Weighted clusters for a compass–Heisenberg-type model on a partly bond-decorated square-kagome lattice, K = (−1, −1), J = 0.2

Spins 1/2 with Pauli matrices σ = (X, Y, Z) sit on the infinite square-kagome lattice with an extra site on each bond of one kind. Its 2D cell has ten sites (A1, A2, B1 to B4, C1 to C4), and B4(0,−1) is B4 shifted by (0,−1) cells. Each cell's 16 bonds form two symmetry classes:
class 1, K₁ = −1: x-bonds A1–B2, A1–B4(0,−1), A2–B2(−1,0), A2–B4; y-bonds A1–B1, A1–B3(0,−1), A2–B1, A2–B3(−1,0) (original bonds, making a connected net)
class 2, K₂ = −1: x-bonds B1–C2, B1–C3, B3–C1, B3–C4; y-bonds B2–C1, B2–C2, B4–C3, B4–C4 (making octagons)
H = Σ K σᵞᵢσᵞⱼ + J Σ σᵢ·σⱼ counts each bond once, with J = 0.2. Here γ is the bond's own axis. Bound the ground-state energy per site, e.

Bounds are rounded outwards (lower ones down, upper ones up). Gaps and percentages come from the printed numbers.

Let k₁, k₂ be the means of ⟨σᵞσᵞ⟩ over each class and c₁, c₂ those of ⟨σ·σ⟩ over each class. Then e = −0.8 k₁ − 0.8 k₂ + 0.16 c₁ + 0.16 c₂. A symmetry that permutes the bonds' axes permutes X, Y and Z with them, by a rotation that includes time reversal if the permutation is odd. One bond is diagonal in Bell states, with levels 0.4, 1.2, −0.8, −0.8. Term by term, e ≥ −(8/5) × 0.8 = −1.2800.

Any state bounds e from above. These repeat a unit along the given cell vectors, perhaps with commuting or disjoint gates on top, so that interval arithmetic can evaluate them on the infinite lattice.
optimized unit | repeated by | e ≤
ten unentangled spins | (1,0) (0,1) | −0.8 + 10⁻⁶
ten spins with 16 commuting gates exp(−iθSᶻSᶻ), one a bond, in local axes | (1,0) (0,1) | −0.8482
one 10-site cluster | (1,0) (0,1) | −0.8414
one 11-site and one 9-site cluster joined by three 4-site gates | (1,1) (1,−1) | −0.8526

For Anderson's cluster bound, spread one cell's total couplings, −8 for k₁, −8 for k₂, 1.6 for c₁ and 1.6 for c₂, over the matching terms in a cluster, to make an operator W. Averaged over its symmetry copies, ⟨W⟩ = 10e in the ground state, so e ≥ λ/10 for its lowest eigenvalue λ. The weights can be tuned, and other terms added with weights that cancel over equivalent places, since neither changes that average. These are six of 47 clusters tried with tuned weights, each the best trade-off of bound and simplicity in its size range, except IV, picked as a weaker contrast:
I, a class-1 bond with three of its six neighbours: A1, B2, C2, B1, C1
II, B1 with its four neighbours and two further sites: B1, C2, C3, A1, A2, B2, B4
III, B1 with its four neighbours and four further sites: B1, C2, C3, A1, A2, B2, B4, B2(−1,0), B4(0,−1)
IV, A1 with its four neighbours and four further sites: A1, B1, B2, B3(0,−1), B4(0,−1), C1, C3, C1(0,−1), C3(0,−1)
V, C1 with its two neighbours and eight further sites: C1, B2, B3, A2(1,0), C2, C4, B1, B4, C3, A1, A1(0,1)
VI, a class-1 octagon with four of its twelve neighbours: A1, B1, A2, B4, A1(0,1), B3, A2(1,0), B2, C1, C2, C3, C4

The table has certified lower bounds on e, with the number of free weights in brackets. The gap is from a row's best bound to the best trial state's energy, relative to that energy's magnitude, 0.8526.
cluster | sites | bonds by class | equal weights | tuned weights | added pair terms | added four-site terms | gap | seconds
I | 5 | 2+3 | −0.9548 | −0.9270 (6) | −0.9165 (14) | −0.9163 (24) | 7.5% | 0.1
II | 7 | 4+4 | −0.9040 | −0.8969 (4) | −0.8904 (10) | −0.8903 (20) | 4.4% | 0.3
III | 9 | 6+4 | −0.9487 | −0.8877 (6) | −0.8834 (15) | not run | 3.6% | 0.3
IV | 9 | 4+4 | −0.9328 | none free | none free | not run | 9.4% | <0.1
V | 11 | 6+8 | −0.8864 | −0.8804 (10) | −0.8778 (57) | not run | 3.0% | 22
VI | 12 | 8+8 | −0.8772 | none free | none free | not run | 2.9% | 0.5
The 7 sites of II beat the 9 of IV by 0.0425.

Number the sites of VI from 1 to 12. Equal weights put −1 for k₁ on 1–2, 1–8, 2–3, 3–4, 4–5, 5–6, 6–7, 7–8; −1 for k₂ on 2–10, 2–11, 4–11, 4–12, 6–9, 6–12, 8–9, 8–10; 0.2 for c₁ on 1–2, 1–8, 2–3, 3–4, 4–5, 5–6, 6–7, 7–8; 0.2 for c₂ on 2–10, 2–11, 4–11, 4–12, 6–9, 6–12, 8–9, 8–10. Interval Cholesky factorization proves W ≥ −8.7715, so e ≥ −0.8772.

So −0.8772 ≤ e ≤ −0.8526, which is 0.0526 to 0.0772 below the unentangled state's −0.8. Diagonalizing 10 sites with periods (1,0) (0,1) gives an uncertified −0.8746.
uncertified mean | optimum of cluster VI | best trial state | difference × coefficient in e
k₁ | 0.5918 | 0.5414 | 0.0403
k₂ | 0.5918 | 0.5986 | −0.0054
c₁ | 0.2178 | 0.1399 | −0.0125
c₂ | 0.2178 | 0.2313 | 0.0022
The last column adds up to 0.0246, which is cluster VI's gap.

Retuning cluster V, without added terms, at other values of J gives these bounds, beside its uncertified means:
J | e ≥ | k₁ | k₂ | c₁ | c₂
−0.4 | −1.5701 | 0.60 | 0.59 | 0.97 | 0.97
−0.2 | −1.2642 | 0.60 | 0.60 | 0.94 | 0.94
0 | −0.9807 | 0.61 | 0.61 | 0.62 | 0.62
0.4 | −0.8194 | 0.57 | 0.57 | 0.15 | 0.15
0.6 | −0.9754 | −0.09 | −0.09 | −1.17 | −1.17
1 | −1.8084 | −0.24 | −0.24 | −1.37 | −1.37
Used as a trial state at another J, the original ground state has energy e + (0.8 c₁ + 0.8 c₂)(J − 0.2), which can't be below that row's bound. Since e ≤ −0.8526, J = 0.4 gives 0.8 c₁ + 0.8 c₂ ≥ (−0.8194 + 0.8526)/0.2 ≥ 0.166 and J = 0 gives 0.8 c₁ + 0.8 c₂ ≤ (−0.9807 + 0.8526)/(−0.2) ≤ 0.641.